Enclosing the natural occupation numbers of isoxazole

Isoxazole, C₃H₃NO, is the planar ring O–N–CH–CH–CH, numbered 1 to 5 in that order. The ring atoms lie on a circle in the yz plane, with z pointing from its centre to O1 and numbers increasing from +z towards +y, and outside bonds are radial. It has O1–N2 = 1.38, N2–C3 = 1.31, C3–C4 = 1.43, C4–C5 = 1.37, C5–O1 = 1.33 and C–H = 1.09 Å. Ĥ is the Coulomb Hamiltonian of 6 π electrons (30 more are frozen) in 5 orbitals: π₁² π₂² π₃² of Hartree–Fock (RHF) in cc-pVDZ, and the 2 virtual π combinations closest to the STO-3G space. Its rounded integrals define a finite-basis problem, not the continuum one. Energies are in mEh, with totals counted from E(RHF) = −244.600 Eh. The Fock levels are π₁ −661 (57% on O1), π₂ −429 (40% on C3), π₃ −363 (37% on C4), π₄ 211 (32% on C5) and π₅ 331 (38% on C4). Percentages are uncertified weights of orbitals on atoms and, below, of vectors in excitations i → a of the RHF determinant (only the largest are listed).

ψ is the lowest of 50 ¹A′ states (in Cs), and n₁ ≥ … ≥ n₅ are the eigenvalues of its spin-summed one-electron density matrix. Given sharp floors L under its energy and β under the next level, bound them from the energies E and occupations of trial states φ: the normalized Møller–Plesset wavefunctions through a given order. Bounds are rounded outwards. Widths are taken from the printed bounds; other table entries, intermediate steps and diagnostics use unrounded values.

As an exception, sums of occupations come from their rounded bounds. The margin (±) from Weyl's inequality is rounded up.

The second ¹A′ level (29% π₂ → π₄), rounded down, is β = 260. A verified Cholesky factorization of Ĥ − β plus a rank-one term proves that only ψ lies below it (this step needs the whole matrix, and is not timed below). A converged Temple bound gives L ≈ −52.93047. By Eckart, the angle between φ and ψ has sin²θ ≤ (E − L)/(β − L). Half of any orbital's occupation is a probability, sin²α, and no measurement separates two states by more than their angle, so α moves by at most θ. By min–max this holds for each n_k.

Order 2 lies 2.4841 above L, so θ ≤ arcsin √(2.4841/312.930) ≈ 0.08922. Its n₄ = 0.0540 has α = 0.1650, so ψ's lies between 2 sin²(0.1650 − θ) and 2 sin²(0.1650 + θ), in [0.011, 0.127]. Its n₃ = 1.9505 has α = 1.4128, so ψ's lies between 2 sin²(1.4128 − θ) and 2 sin²(1.4128 + θ), in [1.880, 1.991]. Weyl's inequality with the trace distance gives only n₄ = 0.0540 ± 0.179, which does not even prove it positive. The last column divides by the uncertified true n₄ = 0.0829.
φ | dimension | ms to find φ | E − L | θ ≤ | true θ (uncertified) | n₃ of φ | of ψ | n₄ of φ | of ψ | width/n₄
RHF | 1 | <0.1 | 52.9 | 0.424 | 0.26 | 2 | [1.661, 2] | 0 | [0, 0.339] | 4.1
order 1 | 28 | <0.1 | 10.3 | 0.183 | 0.12 | 1.9754 | [1.832, 2] | 0.0283 | [0, 0.177] | 2.1
order 2 | 50 | 0.1 | 2.48 | 0.0893 | 0.063 | 1.9505 | [1.880, 1.991] | 0.0540 | [0.011, 0.127] | 1.4
order 3 | 50 | 0.2 | 0.629 | 0.0449 | 0.032 | 1.9358 | [1.900, 1.964] | 0.0685 | [0.039, 0.105] | 0.80
order 4 | 50 | 0.3 | 0.157 | 0.0225 | 0.016 | 1.9281 | [1.910, 1.944] | 0.0761 | [0.059, 0.095] | 0.43
order 6 | 50 | 0.3 | 0.00867 | 0.00527 | 0.0036 | 1.9224 | [1.9182, 1.9264] | 0.0816 | [0.0774, 0.0859] | 0.10
order 8 | 50 | 0.4 | 0.000381 | 0.00111 | 0.00075 | 1.9212 | [1.9202, 1.9221] | 0.0827 | [0.0818, 0.0837] | 0.023

With order 8's θ ≤ 0.00111:
occupation | φ's natural orbital | in φ | α | in ψ
n₁ | 85% π₁ | 1.9932 | 1.5124 | [1.99292, 1.99344]
n₂ | 56% π₂ | 1.9529 | 1.4167 | [1.9522, 1.9536]
n₃ | 69% π₃ | 1.9212 | 1.3709 | [1.9202, 1.9221]
n₄ | 99% π₄ | 0.0827 | 0.2048 | [0.0818, 0.0837]
n₅ | 99% π₅ | 0.0500 | 0.1588 | [0.0493, 0.0508]

The weak occupations, from n₄ on, add up to [0.1311, 0.1345], while 6 less the others gives [0.1308, 0.1347]. Between 0.02 and 1.98, a common rule for choosing active orbitals, lie n₂ to n₅, and provably no others. Lowering L by 0.1 would widen n₄ to [0.069, 0.098], by 1 to [0.043, 0.134] and by 10 to [0.001, 0.278].